Temple–Kato bounds from the top down for a linear rotor in an axial field

(a) A linear rotor has H = L² + V with V = −(1/2) cos θ + 4 cos²θ, in units of its rotational constant. E₀ < E₁ < … are its levels among functions of θ alone. Starting from a crude lower bound on E₂, enclose E₁ and then E₀.
(b) As in (a), with V = −cos θ + 4 cos²θ.
(c) As in (a), with V = −2 cos θ + 4 cos²θ.

Bounds are rounded outwards (lower ones down, upper ones up), and energy variances are rounded up. Gaps and percentages come from the rounded numbers as printed.

(a) Here ∇²ψ = ψ″ + ψ′ cot θ, with weight sin θ. With c = cos θ ∈ [−1, 1], V = 4c² − c/2.

Without V, level n is n(n + 1). Since
  V + 1/64 = 4c² − c/2 + 1/64 = 4(c − 1/16)² ≥ 0
min–max gives E₂ ≥ 6 − 1/64 = 383/64 > 47/8.

Write η for a state's mean energy and σ² for its variance. For χ = c, (H − 4)χ = 4c³ − c²/2 − 2c. Averaging over the normalized measure, ⟨cⁿ⁺²⟩/⟨cⁿ⟩ = (n + 1)/(n + 3) and odd moments vanish, so ⟨c²⟩ = 1/3, ⟨c⁴⟩ = 1/5 and ⟨c⁶⟩ = 1/7. Then
  ‖χ‖² = ⟨c²⟩ = 1/3
  (χ, (H − 4)χ) = ⟨4c⁴ − c³/2 − 2c²⟩ = 4/5 − 2/3 = 2/15
  ‖(H − 4)χ‖² = ⟨16c⁶ − 4c⁵ − 63c⁴/4 + 2c³ + 4c²⟩ = 16/7 − 63/20 + 4/3 = 197/420
so η₁ = 4 + (2/15)/(1/3) = 22/5 and σ₁² = (197/420)/(1/3) − (2/5)² = 873/700. As (H − E₁)(H − 47/8) ≥ 0, E₁ ≥ 22/5 − (873/700)/(47/8 − 22/5) = 1468/413 > 3.5544.

Now E₁ ≥ 7/2 serves in Temple's inequality for the lowest level. For ψ = 1 + c/8 − c²/2, (H − 1)ψ = −2c⁴ + 3c³/4 + 23c²/16 − 3c/8. With ⟨c⁸⟩ = 1/9 as well,
  ‖ψ‖² = ⟨c⁴/4 − c³/8 − 63c²/64 + c/4 + 1⟩ = 1/20 − 21/64 + 1 = 231/320
  (ψ, (H − 1)ψ) = ⟨c⁶ − 5c⁵/8 − 21c⁴/8 + 143c³/128 + 89c²/64 − 3c/8⟩ = 1/7 − 21/40 + 89/192 = 547/6720
  ‖(H − 1)ψ‖² = ⟨4c⁸ − 3c⁷ − 83c⁶/16 + 117c⁵/32 + 385c⁴/256 − 69c³/64 + 9c²/64⟩ = 4/9 − 83/112 + 77/256 + 3/64 = 823/16128
so η = 1 + (547/6720)/(231/320) = 5398/4851 and σ² = (823/16128)/(231/320) − (547/4851)² < 0.058. Thus E₀ ≥ 5398/4851 − 0.058/(7/2 − 5398/4851) > 1.0884.

Since E₀ ≤ 5398/4851, also (H − 5398/4851)(H − E₁) ≥ 0, and χ gives Kato's E₁ ≤ 22/5 + (873/700)/(22/5 − 5398/4851) < 4.7794.

So 1.0884 ≤ E₀ ≤ 1.1128, a gap of 2.2% of the zero-point energy (1.12). Numerically (uncertified) E₀ ≈ 1.10898. On the same scale the lower bound misses it by 1.8%, and the upper by 0.34%. The interval 3.5544 ≤ E₁ ≤ 4.7794, around the numerical 4.28650, is 39% of the numerical spacing.

(b) With c = cos θ ∈ [−1, 1], V = 4c² − c.

Without V, level n is n(n + 1). Since
  V + 1/16 = 4c² − c + 1/16 = 4(c − 1/8)² ≥ 0
min–max gives E₂ ≥ 6 − 1/16 = 95/16 > 35/6.

For χ = −1/4 + c + c²/2, (H − 4)χ = 2c⁴ + 7c³/2 − c² − 7c/4. Averaging over the normalized measure, ⟨cⁿ⁺²⟩/⟨cⁿ⟩ = (n + 1)/(n + 3) and odd moments vanish, so ⟨c²⟩ = 1/3, ⟨c⁴⟩ = 1/5, ⟨c⁶⟩ = 1/7 and ⟨c⁸⟩ = 1/9. Then
  ‖χ‖² = ⟨c⁴/4 + c³ + 3c²/4 − c/2 + 1/16⟩ = 1/20 + 1/4 + 1/16 = 29/80
  (χ, (H − 4)χ) = ⟨c⁶ + 15c⁵/4 + 5c⁴/2 − 11c³/4 − 3c²/2 + 7c/16⟩ = 1/7 + 1/2 − 1/2 = 1/7
  ‖(H − 4)χ‖² = ⟨4c⁸ + 14c⁷ + 33c⁶/4 − 14c⁵ − 45c⁴/4 + 7c³/2 + 49c²/16⟩ = 4/9 + 33/28 − 9/4 + 49/48 = 397/1008
so η₁ = 4 + (1/7)/(29/80) = 892/203 and σ₁² = (397/1008)/(29/80) − (80/203)² < 0.932. As (H − E₁)(H − 35/6) ≥ 0, E₁ ≥ 892/203 − 0.932/(35/6 − 892/203) > 3.746.

Now E₁ ≥ 11/3 serves in Temple's inequality for the lowest level. For ψ = 1 + c/8 − c²/2, (H − 1)ψ = −2c⁴ + c³ + 11c²/8 − 7c/8. With the same moments,
  ‖ψ‖² = ⟨c⁴/4 − c³/8 − 63c²/64 + c/4 + 1⟩ = 1/20 − 21/64 + 1 = 231/320
  (ψ, (H − 1)ψ) = ⟨c⁶ − 3c⁵/4 − 41c⁴/16 + 103c³/64 + 81c²/64 − 7c/8⟩ = 1/7 − 41/80 + 27/64 = 117/2240
  ‖(H − 1)ψ‖² = ⟨4c⁸ − 4c⁷ − 9c⁶/2 + 25c⁵/4 + 9c⁴/64 − 77c³/32 + 49c²/64⟩ = 4/9 − 9/14 + 9/320 + 49/192 = 107/1260
so η = 1 + (117/2240)/(231/320) = 578/539 and σ² = (107/1260)/(231/320) − (39/539)² < 0.113. Thus E₀ ≥ 578/539 − 0.113/(11/3 − 578/539) > 1.028.

Since E₀ ≤ 578/539, also (H − 578/539)(H − E₁) ≥ 0, and χ gives Kato's E₁ ≤ 892/203 + 0.932/(892/203 − 578/539) < 4.675.

So 1.028 ≤ E₀ ≤ 1.073, a gap of 4.0% of the zero-point energy (1.12). Numerically (uncertified) E₀ ≈ 1.0533. On the same scale the lower bound misses it by 2.3%, and the upper by 1.8%. The interval 3.746 ≤ E₁ ≤ 4.675, around the numerical 4.2842, is 29% of the numerical spacing.

(c) With c = cos θ ∈ [−1, 1], V = 4c² − 2c.

Without V, level n is n(n + 1). Since
  V + 1/4 = 4c² − 2c + 1/4 = 4(c − 1/4)² ≥ 0
min–max gives E₂ ≥ 6 − 1/4 = 23/4.

For χ = −1/2 + c + c², (H − 4)χ = 4c⁴ + 2c³ − 2c² − c. Averaging over the normalized measure, ⟨cⁿ⁺²⟩/⟨cⁿ⟩ = (n + 1)/(n + 3) and odd moments vanish, so ⟨c²⟩ = 1/3, ⟨c⁴⟩ = 1/5, ⟨c⁶⟩ = 1/7 and ⟨c⁸⟩ = 1/9. Then
  ‖χ‖² = ⟨c⁴ + 2c³ − c + 1/4⟩ = 1/5 + 1/4 = 9/20
  (χ, (H − 4)χ) = ⟨4c⁶ + 6c⁵ − 2c⁴ − 4c³ + c/2⟩ = 4/7 − 2/5 = 6/35
  ‖(H − 4)χ‖² = ⟨16c⁸ + 16c⁷ − 12c⁶ − 16c⁵ + 4c³ + c²⟩ = 16/9 − 12/7 + 1/3 = 25/63
so η₁ = 4 + (6/35)/(9/20) = 92/21 and σ₁² = (25/63)/(9/20) − (8/21)² = 2924/3969. As (H − E₁)(H − 23/4) ≥ 0, E₁ ≥ 92/21 − (2924/3969)/(23/4 − 92/21) = 11932/3105 > 3.842.

Now E₁ ≥ 15/4 serves in Temple's inequality for the lowest level. For ψ = 1 + c/3 − c²/3, (H − 1)ψ = −4c⁴/3 + 2c³ + 5c²/3 − 5c/3 − 1/3. With the same moments,
  ‖ψ‖² = ⟨c⁴/9 − 2c³/9 − 5c²/9 + 2c/3 + 1⟩ = 1/45 − 5/27 + 1 = 113/135
  (ψ, (H − 1)ψ) = ⟨4c⁶/9 − 10c⁵/9 − 11c⁴/9 + 28c³/9 + 11c²/9 − 16c/9 − 1/3⟩ = 4/63 − 11/45 + 11/27 − 1/3 = −101/945
  ‖(H − 1)ψ‖² = ⟨16c⁸/9 − 16c⁷/3 − 4c⁶/9 + 100c⁵/9 − 3c⁴ − 62c³/9 + 5c²/3 + 10c/9 + 1/9⟩ = 16/81 − 4/63 − 3/5 + 5/9 + 1/9 = 569/2835
so η = 1 + (−101/945)/(113/135) = 690/791 and σ² = (569/2835)/(113/135) − (101/791)² < 0.224. Thus E₀ ≥ 690/791 − 0.224/(15/4 − 690/791) > 0.794.

Since E₀ ≤ 690/791, also (H − 690/791)(H − E₁) ≥ 0, and χ gives Kato's E₁ ≤ 92/21 + (2924/3969)/(92/21 − 690/791) < 4.591.

So 0.794 ≤ E₀ ≤ 0.873, a gap of 7.2% of the zero-point energy (1.09). Numerically (uncertified) E₀ ≈ 0.8385. On the same scale the lower bound misses it by 4.1%, and the upper by 3.2%. The interval 3.842 ≤ E₁ ≤ 4.591, around the numerical 4.2703, is 22% of the numerical spacing.